Three-spin clusters in a Heisenberg magnet on a graph of five sites and five bonds

Site i has spin sᵢ and spin vector Sᵢ (ħ = 1). Enclose the lowest eigenvalue E₀ of
  (a) H = S₁·S₂ + 2S₂·S₃ + 3S₂·S₄ + 2S₃·S₄ + S₄·S₅, with all spins 1/2
  (b) H = S₁·S₂ + S₂·S₃ + S₂·S₄ + 4S₃·S₄ + 4S₄·S₅, with all spins 1/2
  (c) H = 3S₁·S₂ + 2S₂·S₃ + 3S₂·S₄ + 2S₃·S₄ + 3S₄·S₅, with all spins 1/2

Bounds are rounded outwards (lower ones down, upper ones up). Percentages come from the rounded numbers as printed.

(a) Giving each term its own lowest eigenvalue, E₀ ≥ −27/4. On the doublets of three spins ½, the swaps 2Sᵢ·Sⱼ + ½ act as reflections in mirrors 60° apart. So a cluster with couplings u, v, w has the levels −(u + v + w)/4 ± R/2, with R² = u² + v² + w² − uv − uw − vw, and a quartet at (u + v + w)/4. Split H into these parts:
  S₁·S₂ + (1/2)S₂·S₄ has R² = 1 + 1/4 − 1/2 = 3/4, minimum −3/8 − √3/4
  2S₂·S₃ + 2S₂·S₄ + 2S₃·S₄ has R² = 4 + 4 + 4 − 4 − 4 − 4 = 0, minimum −3/2
  (1/2)S₂·S₄ + S₄·S₅ has R² = 1/4 + 1 − 1/2 = 3/4, minimum −3/8 − √3/4
The shared terms add up: 1/2 + 2 + 1/2 = 3 for S₂·S₄. So E₀ ≥ −9/4 − √3/2 ≥ −3.1161.

For an upper bound, take a + 2b − c + d, where a = (1,2)(3,4), b = (1,5)(2,4), c = (1,2)(4,5), d = (2,3)(4,5) are products of singlets (↑↓ − ↓↑)/√2, with the free spin up. Between two of them, Sᵢ·Sⱼ is −3/4 or 3/4 times the overlap if their bonds link i to j in an odd or even number of steps, and otherwise 0. So
  ⟨a|H|a⟩ = (3/4)(−1 − 2) = −9/4
  ⟨a|b⟩ = 1/4, ⟨a|H|b⟩ = (3/16)(−1 + 2 − 3 − 2 − 1) = −15/16
  ⟨a|c⟩ = −1/2, ⟨a|H|c⟩ = (−3/8)(−1 − 2 − 1) = 3/2
  ⟨a|d⟩ = 1/4, ⟨a|H|d⟩ = (3/16)(−1 − 2 + 3 − 2 − 1) = −9/16
  ⟨b|H|b⟩ = (3/4)(−3) = −9/4
  ⟨b|c⟩ = −1/2, ⟨b|H|c⟩ = (−3/8)(−1 − 3 − 1) = 15/8
  ⟨b|d⟩ = 1/4, ⟨b|H|d⟩ = (3/16)(−1 − 2 − 3 + 2 − 1) = −15/16
  ⟨c|H|c⟩ = (3/4)(−1 − 1) = −3/2
  ⟨c|d⟩ = −1/2, ⟨c|H|d⟩ = (−3/8)(−1 − 2 − 1) = 3/2
  ⟨d|H|d⟩ = (3/4)(−2 − 1) = −9/4
and ⟨H⟩ = [−9/4 + 4·(−15/16) − 2·(3/2) + 2·(−9/16) + 4·(−9/4) − 4·(15/8) + 4·(−15/16) − 3/2 − 2·(3/2) − 9/4]/[1 + 4·(1/4) − 2·(−1/2) + 2·(1/4) + 4 − 4·(−1/2) + 4·(1/4) + 1 − 2·(−1/2) + 1] = −11/4 = −2.75.

Hence −3.1161 ≤ E₀ ≤ −2.75, a gap of 13% of the trial energy's depth below the spectrum's mean (at 0). Numerically (uncertified) E₀ ≈ −2.7500, so the lower bound has all of the slack.

(b) Term by term, E₀ ≥ −33/4. Split H into these parts:
  (1/2)S₁·S₂ + (1/6)S₂·S₃ has R² = 1/4 + 1/36 − 1/12 = 7/36, minimum −1/6 − √7/12
  (1/2)S₁·S₂ + (1/6)S₂·S₄ has R² = 7/36, minimum −1/6 − √7/12
  (5/6)S₂·S₃ + (5/6)S₂·S₄ + (5/6)S₃·S₄ has R² = 25/36 + 25/36 + 25/36 − 25/36 − 25/36 − 25/36 = 0, minimum −5/8
  (19/6)S₃·S₄ + 4S₄·S₅ has R² = 361/36 + 16 − 38/3 = 481/36, minimum −43/24 − √481/12
Here 1/2 + 1/2 = 1 for S₁·S₂; 1/6 + 5/6 = 1 for S₂·S₃, S₂·S₄; 5/6 + 19/6 = 4 for S₃·S₄. So E₀ ≥ −5.0187.

For an upper bound, take the state with
  S₃ + S₅ (spin 1) and S₄ coupled to spin 1/2 up, with scalar product −1 and ⟨S₃ᶻ⟩ = ⟨S₅ᶻ⟩ = 1/3, ⟨S₄ᶻ⟩ = −1/6
  the singlet S₁·S₂ = −3/4
In a group of sites at its largest spin p, Sᵢ acts as sᵢ/p times the group's spin, and an inner bond gives sᵢsⱼ. The moments follow from a rule: if spins p and q are coupled to total spin S with Sᶻ = S, the first has the mean z component [S(S+1) + p(p+1) − q(q+1)]/(2S + 2). A bond between separate factors of the state gives ⟨Sᵢᶻ⟩⟨Sⱼᶻ⟩. This gives ⟨H⟩ = −3/4 + 4·(−1/2) + 4·(−1/2) = −19/4 = −4.75.

Hence −5.0187 ≤ E₀ ≤ −4.75, a gap of 5.7% of the trial energy's depth below the spectrum's mean (at 0). Numerically E₀ ≈ −4.7998, so the lower bound has 81% of the slack.

(c) Term by term, E₀ ≥ −39/4. Split H into these parts:
  (4/3)S₁·S₂ + (2/3)S₂·S₃ has R² = 16/9 + 4/9 − 8/9 = 4/3, minimum −1/2 − √3/3
  (5/3)S₁·S₂ + (5/6)S₂·S₄ has R² = 25/9 + 25/36 − 25/18 = 25/12, minimum −5/8 − 5√3/12
  (4/3)S₂·S₃ + (4/3)S₂·S₄ + (4/3)S₃·S₄ has R² = 16/9 + 16/9 + 16/9 − 16/9 − 16/9 − 16/9 = 0, minimum −1
  (5/6)S₂·S₄ + (5/3)S₄·S₅ has R² = 25/36 + 25/9 − 25/18 = 25/12, minimum −5/8 − 5√3/12
  (2/3)S₃·S₄ + (4/3)S₄·S₅ has R² = 4/9 + 16/9 − 8/9 = 4/3, minimum −1/2 − √3/3
Here 4/3 + 5/3 = 3 for S₁·S₂; 2/3 + 4/3 = 2 for S₂·S₃; 5/6 + 4/3 + 5/6 = 3 for S₂·S₄; 4/3 + 2/3 = 2 for S₃·S₄; 5/3 + 4/3 = 3 for S₄·S₅. So E₀ ≥ −13/4 − 3√3/2 ≥ −5.8481.

For an upper bound, take 5a − b − c, where a = (1,2)(4,5), b = (1,3)(2,5), c = (1,4)(3,5). Between two of them, Sᵢ·Sⱼ is −3/4 or 3/4 times the overlap if their bonds link i to j in an odd or even number of steps, and otherwise 0. So
  ⟨a|H|a⟩ = (3/4)(−3 − 3) = −9/2
  ⟨a|b⟩ = 1/4, ⟨a|H|b⟩ = (3/16)(−3 + 2 + 3 + 2 − 3) = 3/16
  ⟨a|c⟩ = 1/4, ⟨a|H|c⟩ = (3/16)(−3 + 2 + 3 + 2 − 3) = 3/16
  ⟨b|H|b⟩ = (3/4)(0) = 0
  ⟨b|c⟩ = 1/4, ⟨b|H|c⟩ = (3/16)(−3 + 2 + 3 + 2 − 3) = 3/16
  ⟨c|H|c⟩ = (3/4)(0) = 0
and ⟨H⟩ = [25·(−9/2) − 10·(3/16) − 10·(3/16) + 2·(3/16)]/[25 − 10·(1/4) − 10·(1/4) + 1 + 2·(1/4) + 1] = −5.15.

Hence −5.8481 ≤ E₀ ≤ −5.15, a gap of 14% of the trial energy's depth below the spectrum's mean (at 0). Numerically E₀ ≈ −5.1580, so the lower bound has 99% of the slack.